Bounds on the spin states of ions of spin 1/2 and 1 joined by two ligands at 100°

The cluster has seven orbitals and 11 electrons, with model parameters in eV:
- ion A: orbital d₁ at ε = −3; U = 6
- ligands L and M: orbitals x and y at ε = −6; U = 3, J = 0.6
- ion B: orbitals d₁ and d₂ at ε = −7; U = 6, J = 1
Each atom has Σ εᵢnᵢ + U Σ nᵢ↑nᵢ↓, plus Kanamori's (U − 5J/2)nᵢnⱼ − 2J Sᵢ·Sⱼ + J(c†ᵢ↑c†ᵢ↓cⱼ↓cⱼ↑ + h.c.) for each pair of its orbitals. The hopping −t Σσ (c†ᵢσ cⱼσ + h.c.) has t = 0.77 for A(d₁)–L(x) and A(d₁)–M(x); t = −0.77 for B(d₁)–L(x) and B(d₁)–M(x); t = 0.64 for A(d₁)–L(y), B(d₁)–L(y), A(d₁)–M(y) and B(d₁)–M(y); t = −0.1 for A(d₁)–B(d₁).

E(S) is this finite model's lowest energy with total spin S, measured from −38 eV, the rounded minimum without hopping. Which spin is lowest, and how much of the Hilbert space does a proof need?

Bounds are rounded outwards (lower ones down, upper ones up, after a tiny safety margin that can shift even round values). Differences and percentages come from the printed numbers.

Write n(s) for an atom with n electrons and spin s. The atomic multiplets used below are
- A: 0(0) at 0; 1(1/2) at −3; 2(0) at 0
- L and M: 2(1) at −10.8; 2(0) at −9.6 and −8.4; 3(1/2) at −12; 4(0) at −12
- B: 1(1/2) at −7; 2(1) at −11; 2(0) at −9; 3(1/2) at −8

Sort the states of spin S into classes by the multiplet on each atom, merging classes that differ by a symmetry of the bond pattern. If a state's parts have lengths xₖ, then ⟨H⟩ ≥ Σ fₖxₖ² − 2Σ τₖₗxₖxₗ, where fₖ is class k's atomic energy and τₖₗ, for l < k, is the norm of the hopping between two classes. So this comparison matrix's lowest eigenvalue bounds E(S) from below. H also conserves the parity of the electron count in each of {A(d₁), L(x), L(y), M(x), M(y), B(d₁)} and B(d₂), so each parity sector can have its own matrix, and E(S) is at least the least of their bounds. Numerically a lowest state lies in (even, odd) for S = 1/2 and 3/2. There the matrix has 11 classes for S = 1/2 and five classes for S = 3/2.

class | A L M B | f | τ to earlier rows, S = 1/2 | τ to earlier rows, S = 3/2 | x² at the bound, S = 3/2 | true weight
1 | 1(1/2) 4(0) 4(0) 2(1) | 0 | – | – | 0.713 | 0.751
2 | 1(1/2) 4(0) 4(0) 2(0) | 2 | – | no such state | – | –
3 | 1(1/2) 4(0) 3(1/2) 3(1/2) | 3 | 1.42 to 1, 1.42 to 2 | 1.42 to 1 | 0.130 | 0.117
4 | 2(0) 4(0) 3(1/2) 2(1) | 3 | 1.42 to 1, 0.100 to 3 | 1.42 to 1, 0.100 to 3 | 0.130 | 0.117
5 | 2(0) 4(0) 3(1/2) 2(0) | 5 | 1.42 to 2, 0.100 to 3 | no such state | – | –
6 | 0(0) 4(0) 4(0) 3(1/2) | 6 | 0.122 to 1, 0.0707 to 2, 2.00 to 3 | no such state | – | –
7 | 2(0) 3(1/2) 3(1/2) 3(1/2) | 6 | 1.42 to 3, 1.23 to 4, 1.23 to 5 | 1.42 to 3, 1.42 to 4 | 0.020 | 0.009
8 | 2(0) 4(0) 4(0) 1(1/2) | 7 | 0.122 to 1, 0.0707 to 2, 1.73 to 4, 1.00 to 5 | no such state | – | –
9 | 2(0) 4(0) 2(1) 3(1/2) | 7.2 | 1.00 to 3, 0.501 to 4, 0.867 to 5 | 1.00 to 3, 1.00 to 4 | 0.007 | 0.006
10 | 2(0) 4(0) 2(0) 3(1/2) | 8.4 | 1.00 to 3, 0.867 to 4, 0.501 to 5 | no such state | – | –
11 | 2(0) 4(0) 2(0) 3(1/2) | 9.6 | 1.00 to 3, 0.867 to 4, 0.501 to 5 | no such state | – | –

With their entries unrounded, the matrices' lowest eigenvalues are at least −1.6291 and −1.2097. Next, keep all states below a cut in f. Alone they give an upper bound. Keeping their coupling to the rest, whose own block is replaced by floors from its comparison matrix, gives a lower bound. For S = 3/2 the cuts keep 1, 1, 13 and 29 of 35 states. The last row is a verified diagonalization, and the others took 0.3 s in all.

method | E(1/2) | E(3/2)
classes by charge alone | ≥ −2.0423 | ≥ −1.2626
classes by multiplet | ≥ −1.9475 | ≥ −1.2626
classes by multiplet and parity | ≥ −1.6291 | ≥ −1.2097
cut at 1 eV | [−1.630, 0.001] | [−1.210, 0.001]
cut at 3 eV | [−1.630, 0.001] | [−1.210, 0.001]
cut at 6 eV | [−1.111, −1.000] | [−1.117, −1.006]
cut at 10 eV | [−1.1104, −1.1103] | [−1.1163, −1.1162]
all states | [−1.11033, −1.11032] | [−1.11621, −1.11620]

For S = 3/2 the multiplet bound in the sector shown misses the last row's upper end by 0.0935 eV, or 8.4% of |E(3/2)|, which measures the gain from hopping. Making the true state's couplings between classes all negative changes nothing, so the slack comes from its parts not attaining the norms and floors. The ground state is a quartet, and the doublet is 5.87 to 5.89 meV higher. Given its upper bound, the rows down to the cut at 6 eV already exclude the other spin shown. Comparing the bounds by multiplet and parity with each other would wrongly favour S = 1/2.

With every hopping scaled, the bound by multiplet and parity and a numerical eigenvector give these brackets.

factor | E(1/2) | E(3/2) | width/|E(3/2)|
0.25 | [−0.0871, −0.0823] | [−0.0836, −0.0824] | 1.5%
0.5 | [−0.372, −0.315] | [−0.329, −0.316] | 4.1%
1.5 | [−3.506, −2.164] | [−2.420, −2.174] | 11%
2 | [−5.800, −3.405] | [−3.795, −3.365] | 13%